A conformal image of the disc, of degree 11 and with twofold symmetry

The region is the image of |z| < 1 under f = z + z³/3 + 3z⁵/20 + 3z⁷/28 + z⁹/18 + z¹¹/22. Bound the lowest eigenvalue λ of the continuum −∇² with a hard wall.

Bounds are rounded outwards (lower ones down, upper ones up). Gaps and percentages come from the printed bounds.

Here f′ = 1 + z² + 3z⁴/4 + 3z⁶/4 + z⁸/2 + z¹⁰/2. As (1 − z²)f′ = 1 − z⁴/4 − z⁸/4 − z¹²/2 has a positive real part, f is close-to-convex and so one-to-one (Kaplan). Pulled back to the disc, with z = r exp(iθ), the problem is −∇²ψ = λ|f′|²ψ. The area is π(1 + 1/3 + 9/80 + 9/112 + 1/36 + 1/44) ≤ 1.57670π, so with j = 2.4048255…, Faber–Krahn gives λ ≥ j²/1.57670 ≥ 3.667. The trial state 1 − r² gives λ ≤ 1/(1/6 + 1/60 + 3/1120 + 1/896 + 1/3960 + 1/6864) ≤ 5.333. The torsion function solves −∇²w₁ = |f′|² term by term:

source | term of w₁ | ∫source×w₁/π
1 | (1 − r²)/4 | 0.154200
r⁴ | (1 − r⁶)/36 | 0.027633
9r⁸/16 | 9(1 − r¹⁰)/1600 | 0.006460
9r¹²/16 | 9(1 − r¹⁴)/3136 | 0.003545
r¹⁶/4 | (1 − r¹⁸)/1296 | 0.000997
r²⁰/4 | (1 − r²²)/1936 | 0.000688
2r² × cos 2θ | (r² − r⁴)/6 × cos 2θ | 0.020740
3r⁶/2 × cos 2θ | (r² − r⁸)/40 × cos 2θ | 0.006558
9r¹⁰/8 × cos 2θ | 9(r² − r¹²)/1120 × cos 2θ | 0.002722
3r¹⁴/4 × cos 2θ | (r² − r¹⁶)/336 × cos 2θ | 0.001155
r¹⁸/2 × cos 2θ | (r² − r²⁰)/792 × cos 2θ | 0.000534
3r⁴/2 × cos 4θ | 3(r⁴ − r⁶)/40 × cos 4θ | 0.003405
3r⁸/2 × cos 4θ | (r⁴ − r¹⁰)/56 × cos 4θ | 0.001895
3r¹²/4 × cos 4θ | (r⁴ − r¹⁴)/240 × cos 4θ | 0.000605
3r¹⁶/4 × cos 4θ | 3(r⁴ − r¹⁸)/1232 × cos 4θ | 0.000420
3r⁶/2 × cos 6θ | 3(r⁶ − r⁸)/56 × cos 6θ | 0.001167
r¹⁰ × cos 6θ | (r⁶ − r¹²)/108 × cos 6θ | 0.000494
3r¹⁴/4 × cos 6θ | 3(r⁶ − r¹⁶)/880 × cos 6θ | 0.000256
r⁸ × cos 8θ | (r⁸ − r¹⁰)/36 × cos 8θ | 0.000260
r¹² × cos 8θ | (r⁸ − r¹⁴)/132 × cos 8θ | 0.000179
r¹⁰ × cos 10θ | (r¹⁰ − r¹²)/44 × cos 10θ | 0.000086

The last column adds up to m₁ ≤ 0.23400. The disc with the same torsional rigidity πm₁ has a lower level (Kohler-Jobin), so λ ≥ j²/√(8m₁) ≥ 4.2268. Iterate −∇²wₙ₊₁ = |f′|²wₙ exactly, with mₙ = ∫|f′|²wₙ/π and m₀ = area/π. Then wₙ has the energy m₂ₙ₋₁/m₂ₙ, an upper bound, and the variance m₂ₙ₋₂/m₂ₙ − (m₂ₙ₋₁/m₂ₙ)². From below, Payne–Rayner's (∫ψ)² ≥ (4π/λ)∫ψ² gives λ²ⁿ⁺¹ ≥ 4/m₂ₙ, and Temple can use λ₂ ≥ 7.33, twice Faber–Krahn's bound (Krahn–Szegő).

n | m₂ₙ₋₁ | m₂ₙ | variance | Payne–Rayner | Temple | upper | Temple's gap/upper | time so far
1 | 0.233997 | 0.0459038 | 8.363 | 4.4334 | 1.351 | 5.098 | 73% | 6 ms
2 | 0.00931996 | 0.00190778 | 0.196 | 4.6164 | 4.805 | 4.886 | 1.7% | 40 ms
3 | 0.000391531 | 8.04280×10⁻⁵ | 0.022 | 4.6875 | 4.8591 | 4.8681 | 0.18% | 0.1 s

The best mixtures of the first two, three and four iterates put λ in [4.824, 4.874], [4.8639, 4.8654] and [4.865313, 4.865319]. Against the last upper bound, Faber–Krahn is 25% too low, and Kohler-Jobin 13%.